A particle in an undecomino

· · A B ·
· · C D E
F G H I ·
J · K · ·

A to K are unit squares. Bound the lowest eigenvalue λ of the continuum −∇² in the lettered region, with ψ = 0 on its walls. Which shared edges matter most to the lower bound?

Bounds are rounded outwards (lower ones down, upper ones up). Gaps, losses and percentages come from the printed bounds.

Enlarging the region lowers λ, so the enclosing 5×4 box gives λ ≥ π²(1/25 + 1/16) ≥ 1.011. Rounding it into a disc of the same area 11 also lowers it (Faber–Krahn), so λ ≥ 2.4048²π/11 ≥ 1.651. Along a wall-to-wall chord of length ℓ, the kinetic energy is at least π²/ℓ² per unit probability. Summed over the axis-parallel chords through a point, 1/ℓ² is 1/16 + 1/16 = 1/8 in H; 1/16 + 1/9 = 25/144 in C and I; 1/9 + 1/9 = 2/9 in D; 1/16 + 1/4 = 5/16 in A and F; 1/9 + 1/4 = 13/36 in B; 1/16 + 1 = 17/16 in G and K; and no less in E and J. So λ ≥ π²/8 ≥ 1.233.

The inscribed 2×3 rectangle ABCDHI gives λ ≤ 13π²/36 ≤ 3.565. A better trial state mixes the normalized ground states of four rectangles, each extended by zero: u₁ on ABCDHI (2×3, level 3.565), u₂ on ACHK (1×4, level 10.49), u₃ on FGHI (4×1, level 10.49) and u₄ on CDE (3×1, level 10.97). Where they overlap, (∫uᵢuⱼ, ∫∇uᵢ·∇uⱼ) is (0.534, 1.65) for u₁u₂; (0.214, 0.369) for u₁u₃; (0.580, 1.28) for u₁u₄; (0.335, 0.415) for u₂u₃; (0.207, 0.356) for u₂u₄. These are rounded to the safe side, and ψ = 20u₁ + u₂ + u₃ + 2u₄ has ∫ψ² ≥ 483.818 and ∫|∇ψ|² ≤ 1676.274, so λ ≤ 3.465.

Hersch's method gives each shared edge its own number p, and adds p∫ψ² over that edge to the energy on one side and −p∫ψ² on the other, which changes nothing in total. Each square then separates into intervals with these Robin coefficients at their ends (∞ at walls), and λ is at least the lowest square's level. The table gives each interval's two coefficients and its ground state, with rounded constants and coordinates measured within the square, and adds up the exact levels, each rounded down.

square | x ends: ground state | y ends: ground state | level ≥
A | (∞, −0.3): sin(1.35x) | (−0.6, ∞): sin(1.05(1−y)) | 1.829 + 1.108 = 2.937
B | (0.3, ∞): sin(1.74(1−x)) | (−1, ∞): (1−y) | 3.032
C | (∞, −0.1): sin(1.50x) | (0.1, 0.6): cos(0.782y − 0.13) | 2.263 + 0.611 = 2.874
D | (0.1, 2.6): sin(1.22(1−x) + 0.44) | (0.6, 1): cos(1.18y − 0.47) | 1.477 + 1.383 = 2.860
E | (−2.6, ∞): sinh(2.57(1−x)) | (∞, ∞): sin(πy) | −6.604 + 9.869 = 3.265
F | (∞, −1.8): sinh(1.68x) | (2.6, ∞): sin(2.40(1−y)) | −2.819 + 5.744 = 2.925
G | (1.8, −2.6): cosh(2.61x + 0.85) | (∞, ∞): sin(πy) | −6.788 + 9.869 = 3.081
H | (2.6, 0.3): sin(1.32x + 0.47) | (2.6, −0.1): sin(1.08y + 0.39) | 1.750 + 1.174 = 2.924
I | (−0.3, ∞): sin(1.35(1−x)) | (∞, −0.6): sin(1.05y) | 1.829 + 1.108 = 2.937
J | (∞, ∞): sin(πx) | (∞, −2.6): sinh(2.57y) | 9.869 − 6.604 = 3.265
K | (∞, ∞): sin(πx) | (∞, −2.6): sinh(2.57y) | 9.869 − 6.604 = 3.265

Hence λ ≥ 2.860, set by D. Subdividing tightens this. Each row below uses the optimal p on its grid for the lower bound, and Rayleigh–Ritz with piecewise biquadratic functions for the upper one. Graded parts grow as 1:3:5:… from both ends.

parts per side | numbers p | functions | lower | upper | gap/upper | time
1 | 12 | 25 | 2.914 | 3.179 | 8.3% | 7 ms
2 equal | 68 | 137 | 2.977 | 3.145 | 5.3% | 20 ms
4 equal | 312 | 625 | 3.049 | 3.130 | 2.6% | 30 ms
8 equal | 1328 | 2657 | 3.087 | 3.124 | 1.2% | 0.1 s
8 graded | 1328 | 2657 | 3.103 | 3.121 | 0.58% | 0.1 s
16 graded | 5472 | 10945 | 3.1152 | 3.1201 | 0.16% | 0.6 s

The certificate's 2.860 closes 82% of the gap between Faber–Krahn's 1.651 and the upper bound 3.1201.

The undivided squares give 2.914 with optimal p. Here one edge at a time is held at p = 0, a plain Neumann cut, and the others are re-optimized.

edge | size of its best p | λ ≥ | loss
D–E | 2.66 | 2.344 | 0.570
G–H | 2.63 | 2.548 | 0.366
H–K | 2.66 | 2.576 | 0.338
B–D | 1.01 | 2.634 | 0.280
D–I | 0.68 | 2.721 | 0.193
A–C | 0.66 | 2.833 | 0.081
H–I | 0.22 | 2.896 | 0.018
A–B | 0.24 | 2.904 | 0.010
C–D | 0.07 | 2.909 | 0.005
C–H | 0.05 | 2.913 | 0.001
F–G | 1.81 | 2.913 | 0.001
F–J | 2.66 | 2.913 | 0.001